Is there a gap in a qubit chain with the move 0111 ↔ 1011?

Each site of an infinite chain has the states |0⟩, |1⟩, and H = Σhᵢ, where hᵢ acts on 4 consecutive sites as P₁ + P₂, with orthogonal projectors on
P₁: |0111⟩ + |1011⟩
P₂: the span of |0110⟩, |1111⟩
Bound Δ, the infimum of the positive spectrum over all finite defects and domain walls between zero-energy states.

All bounds are rounded outwards (lower ones down, upper ones up). The percentage width comes from the printed bounds.

The moves conserve the count N(1). Up to period 3, the repeating patterns on which no term acts are 0, 01 and 001.

Upper bounds. H maps a finite defect in such patterns only to other shapes and positions of it, and any positive level among these is at least Δ. A search of thousands of defects for low levels gave these examples:
- …000 1100111 000… and …000 1101011 000… form a closed class, which stays in place. On it 2H = [[3,1], [1,5]]. Here the lowest level is (4 − √2)/2 ≤ 1.293.
- …000 11 000… cannot move. On it H = 1.
- …000 111 000… and …000 1011 000… form a closed class, which stays in place. On it 2H = [[1,1], [1,3]]. Here the lowest level is (2 − √2)/2 ≤ 0.292894.

On 5 sites, h₁+h₂ splits the strings on which it acts into connected classes:
00110 (and 3 more with this spectrum): 1
00111 01011: [[1,1], [1,1]]/2, eigenvalues 0, 1
01110 10110: [[1,1], [1,3]]/2, characteristic polynomial 2x² − 4x + 1, eigenvalues (2 − √2)/2, (2 + √2)/2
01111 10111 11011: [[3,1,0], [1,2,1], [0,1,1]]/2, characteristic polynomial (x − 1)(4x² − 8x + 1), eigenvalues (2 − √3)/2, 1, (2 + √3)/2
11111: 2

On 7 sites, h₁+h₂+h₃+h₄ has these lowest classes:
0001110 0010110 (and 6 more with this spectrum): [[1,1], [1,3]]/2, characteristic polynomial 2x² − 4x + 1, eigenvalues (2 − √2)/2, (2 + √2)/2
0001111 0010111 0011011 (and 2 more with this spectrum): [[3,1,0], [1,2,1], [0,1,3]]/2, eigenvalues 1/2, 3/2, 2
0011110 0101110 0110110: [[3,1,0], [1,2,1], [0,1,5]]/2, characteristic polynomial 4x³ − 20x² + 29x − 11, eigenvalues 0.593, 1.74, 2.67
0011111 0101111 0110111 0111011 1001111 1010111 1011011: [[5,1,0,0,0,0,0], [1,4,1,0,0,0,0], [0,1,4,1,0,0,0], [0,0,1,2,0,0,1], [0,0,0,0,3,1,0], [0,0,0,0,1,2,1], [0,0,0,1,0,1,4]]/2, characteristic polynomial 64x⁷ − 768x⁶ + 3792x⁵ − 9920x⁴ + 14720x³ − 12248x² + 5217x − 868, eigenvalues 0.461, 0.725, 1.46, 1.72, …
0111110 1011110 1101110 1110110: [[5,1,0,0], [1,4,1,0], [0,1,2,1], [0,0,1,3]]/2, characteristic polynomial (x − 2)(2x³ − 10x² + 14x − 5), eigenvalues 0.548, 1.60, 2, 2.85
0111111 1011111 1101111 1110111 1111011: [[7,1,0,0,0], [1,6,1,0,0], [0,1,4,1,0], [0,0,1,2,1], [0,0,0,1,3]]/2, characteristic polynomial 16x⁵ − 176x⁴ + 724x³ − 1372x² + 1165x − 331, eigenvalues 0.551, 1.62, 2.07, 2.91, …

A short certificate, checked exactly, is M = 0.25{h₁,h₂} + 0.26{h₂,h₃} + 0.25{h₃,h₄} + 0.24{h₄,h₅} + 0.55{h₁,h₃} + 0.4{h₂,h₄} + 0.05{h₃,h₅} + 0.8{h₁,h₄} + 0.2{h₂,h₅} + {h₁,h₅} + ΣᵢΣ_P aᵢ(P) Pᵢ ≥ 0, where h = ΣP:
projector | a₁, a₂, a₃, a₄, a₅ | 1 − Σa
P₁ | 0.18, 0.19, 0.18, 0.18, 0.01 | 0.26
P₂ | 0.01, 0.18, 0.2, 0.18, 0.17 | 0.26
The anticommutators have total weight 1 at each distance up to 4, as in H², and farther terms commute and have products ≥ 0. So the translates of M add up to at most H² − 0.26H, and Δ ≥ 0.26.

Lower bounds. Let εₘ be the least nonzero level of m consecutive terms with open ends. Terms more than 3 apart commute, so their products are ≥ 0, and ‖h‖ ≤ 1. Squaring the block and adding its translates, as Knabe did, then gives Δ ≥ (mεₘ − 3²)/(m − 3), which no length below makes positive. More flexibly, a semidefinite program makes Σᵢⱼhᵢhⱼ/(m − |i − j|) − γΣhᵢ/m + Y⊗1 − 1⊗Y ≥ 0 on the block, where Y acts on the excited states of m − 1 terms, within each class of strings that they connect. Over all translates Y cancels and only distant products are missing, so H² ≥ γH and Δ ≥ γ.
m | largest matrix | εₘ ≥ | in the class of | unknowns in Y | γ | seconds
4 | 7 | 0.2928 | 0001110 | 44 | 0.211 | 0.2
5 | 12 | 0.2928 | 00001110 | 126 | 0.292893 | 0.5
6 | 18 | 0.2928 | 000001110 | – | not run | 0.07
7 | 30 | 0.2928 | 0000001110 | – | not run | 0.1
8 | 55 | 0.2928 | 00000001110 | – | not run | 0.2
9 | 88 | 0.2928 | 000000001110 | – | not run | 0.3

What mattered at m = 5. Each version of that inequality is limited by a worst block state (uncertified), whose products at distance 0, 1, … add up to about the best γ, in units of its energy. With Y = 0 it has 18, 26, 21, 23, 12% of its energy on successive terms (averaged over degenerate states), whereas Y forces equal shares.
version | % of its energy in the leading parts of h | products by distance | γ
Y = 0 | P₁: 50, P₂: 50 | 1.000, −0.884, ≈0, ≈0, ≈0 | 0.116
no products beyond distance 3 | P₂: 50, P₁: 50 | 1.000, −0.577, 0.329, −0.534 | 0.217
full | P₁: 50, P₂: 50 | 1.000, −0.707, ≈0, ≈0, ≈0 | 0.292893

So 0.292893 ≤ Δ ≤ 0.292894, a width of under 0.001% of the upper bound.